Building a superpotential for a potential that changes its power in two dimensions, one function at a time

In the continuum in two dimensions, H = −∇² + V(r) (ħ = 1, mass ½), with V(r) = 4√(1 + r⁴). Bound the lowest level E with m = 0 and with |m| = 1 by factorizing H. Errors are relative to the kinetic energy.

Bounds are rounded outwards (lower ones down, upper ones up). Errors come from the printed numbers, unless stated otherwise.

For m = 0 and any φ(r), let A = d/dr − 1/(2r) + φ. On reduced radial functions H = A†A + L, where L = V + φ′ + φ/r − φ², so E ≥ inf L (Barta), as A†A ≥ 0. If the solution of Au = 0 has a finite norm and energy, it gives the upper bound ⟨L⟩. Maximizing inf L is a convex problem. Of 33 candidate terms, each step adds the one that does best and can be rounded and proved in interval arithmetic, with near ties going to the shorter formula. A few of the others, picked by rank, are compared with it, using unrounded and uncertified optima. The tables give each step's bounds, L at a few radii, and the time to round and prove the lower bound. Errors are measured from the middle of the node count's interval.

1. Alone, r leaves an error of 21%. Using r/√(4 + r²) instead would make it 1.6 times as large, and using r/(4 + r²) instead would make it 2.2 times as large. With φ = 1.5r, L = 3 − 2.25r² + 4√(1 + r⁴) ≥ 6.3, tightest at r ≈ 0.82. Here u = √r exp(−0.75r²).
2. Adding r e^(−r²) removes 95% of the error. That gain would be 90% as large with r/(1 + r²), under 1% with e^(−r) and under 1% with a constant. With φ = 1.79r − 0.476r e^(−r²), L = 3.58 − 3.2041r² + 4√(1 + r⁴) − 0.952e^(−r²) + 2.65608r²e^(−r²) − 0.226576r²e^(−2r²) ≥ 6.628, tightest at r ≈ 0 and 0.97. Here u = √r exp(−0.895r² − 0.238e^(−r²)).
3. Adding r/(4 + r²) removes 80% of the error. That gain would be about as large with r e^(−0.25r²), 34% with a constant and under 1% with 1/r. With φ = 2r − 0.3874r e^(−r²) − 1.166r/(4 + r²), L = 4 − 4r² + 4√(1 + r⁴) − 2.332/(4 + r²) + 4.664r²/(4 + r²) + 0.972444r²/(4 + r²)² − 0.7748e^(−r²) + 2.3244r²e^(−r²) − 0.9034168r²e^(−r²)/(4 + r²) − 0.15007876r²e^(−2r²) ≥ 6.642, tightest at r ≈ 0, 0.78 and 1.5.
4. Adding r/(0.25 + r²) removes 40% of the error. That gain would be 93% as large with r/√(0.04 + r²). With φ = 1.96r − 0.42r e^(−r²) − 0.925r/(4 + r²) + 0.00343r/(0.25 + r²), φ′ = 1.96 + 0.42(2r² − 1)e^(−r²) + 0.925(2 + r)(r − 2)/(4 + r²)² − 0.01372(1 + 2r)(2r − 1)/(1 + 4r²)² and L ≥ 6.6434, tightest at r ≈ 0.27, 0.68 and 1.4.
5. Adding r e^(−0.25r²) removes 57% of the error. That gain would be 43% as large with r/(1 + r²). With φ = −r − 1.43r e^(−r²) + 45.35r/(4 + r²) + 0.0061r/(0.25 + r²) − 7.60684r e^(−0.25r²), φ′ = −1 + 1.43(2r² − 1)e^(−r²) − 45.35(2 + r)(r − 2)/(4 + r²)² − 0.0244(1 + 2r)(2r − 1)/(1 + 4r²)² + 3.80342(r² − 2)e^(−0.25r²) and L ≥ 6.64462, tightest at r ≈ 0.33, 0.84 and 1.5.

A validated node count gives 6.64554046 < E < 6.64554047, with a kinetic energy near 1.63.
step | lower | error | upper | error | L(0.06) | L(0.33) | L(0.67) | L(1.1) | L(2) | time
1 | 6.3 | 21% | 6.669 | 1.4% | 6.99 | 6.78 | 6.37 | 6.56 | 10.49 | 10 ms
2 | 6.628 | 1.1% | 6.64584 | 0.018% | 6.629 | 6.641 | 6.638 | 6.632 | 7.433 | 50 ms
3 | 6.642 | 0.22% | 6.6455429 | 0.00015% | 6.6425 | 6.6479 | 6.6433 | 6.6469 | 6.7413 | 0.1 s
4 | 6.6434 | 0.13% | 6.645552 | 0.00071% | 6.6447 | 6.6436 | 6.6436 | 6.6472 | 6.838 | 0.2 s
5 | 6.64462 | 0.056% | u ∉ L² | – | 6.64958 | 6.64463 | 6.64536 | 6.64550 | 6.6936 | 0.3 s

Refitting without one term multiplies the final unrounded error by 1.2 (r), 120 (r e^(−r²)), 2.2 (r/(4 + r²)), 3.9 (r/(0.25 + r²)) and 2.2 (r e^(−0.25r²)). At step 5 the dual optimum (uncertified), the lowest-energy distribution that these terms can't rule out, puts probabilities 0.397, 0.510 and 0.093 at r ≈ 0.331, 0.850 and 1.49. Its ⟨r⟩ ≈ 0.703 and ⟨V⟩ ≈ 5.02 compare with the true 0.701 and 5.02.

For |m| = 1, L = V + φ′ + 3φ/r − φ².

1. Alone, r leaves an error of 9.0%. Using r/√(25 + r²) instead would make it 1.3 times as large, and using r/(25 + r²) instead would make it 1.5 times as large. With φ = 1.7r, L = 6.8 − 2.89r² + 4√(1 + r⁴) ≥ 9.56, tightest at r ≈ 1.0. Here u = r^(3/2) exp(−0.85r²).
2. Adding r e^(−r²) removes 93% of the error. That gain would be 92% as large with r/(1 + r²). With φ = 1.854r − 0.39r e^(−r²), L = 7.416 − 3.437316r² + 4√(1 + r⁴) − 1.56e^(−r²) + 2.22612r²e^(−r²) − 0.1521r²e^(−2r²) ≥ 9.856, tightest at r ≈ 0 and 1.2. Here u = r^(3/2) exp(−0.927r² − 0.195e^(−r²)).
3. Adding r/√(1 + r²) removes 49% of the error. That gain would be 75% as large with r e^(−4r²). With φ = 2r − 0.272r e^(−r²) − 0.261r/√(1 + r²), L = 8 − 4r² + 4√(1 + r⁴) − 1.044/√(1 + r²) + 1.044r²/√(1 + r²) − 0.068121r²/(1 + r²) + 0.261r²/(1 + r²)^(3/2) − 1.088e^(−r²) + 1.632r²e^(−r²) − 0.141984r²e^(−r²)/√(1 + r²) − 0.073984r²e^(−2r²) ≥ 9.867, tightest at r ≈ 0 and 1.2.

A validated node count gives 9.8782896 < E < 9.8782897, with a kinetic energy near 3.54.
step | lower | error | upper | error | L(0.2) | L(0.63) | L(0.98) | L(1.4) | L(2) | time
1 | 9.56 | 9.0% | 9.893 | 0.42% | 10.69 | 9.96 | 9.57 | 9.94 | 11.73 | 10 ms
2 | 9.856 | 0.63% | 9.87870 | 0.012% | 9.863 | 9.873 | 9.861 | 9.869 | 10.293 | 60 ms
3 | 9.867 | 0.32% | 9.878335 | 0.0013% | 9.877 | 9.885 | 9.869 | 9.871 | 10.027 | 0.1 s

These factorizations alone put the excitation energy between 3.221 and 3.234.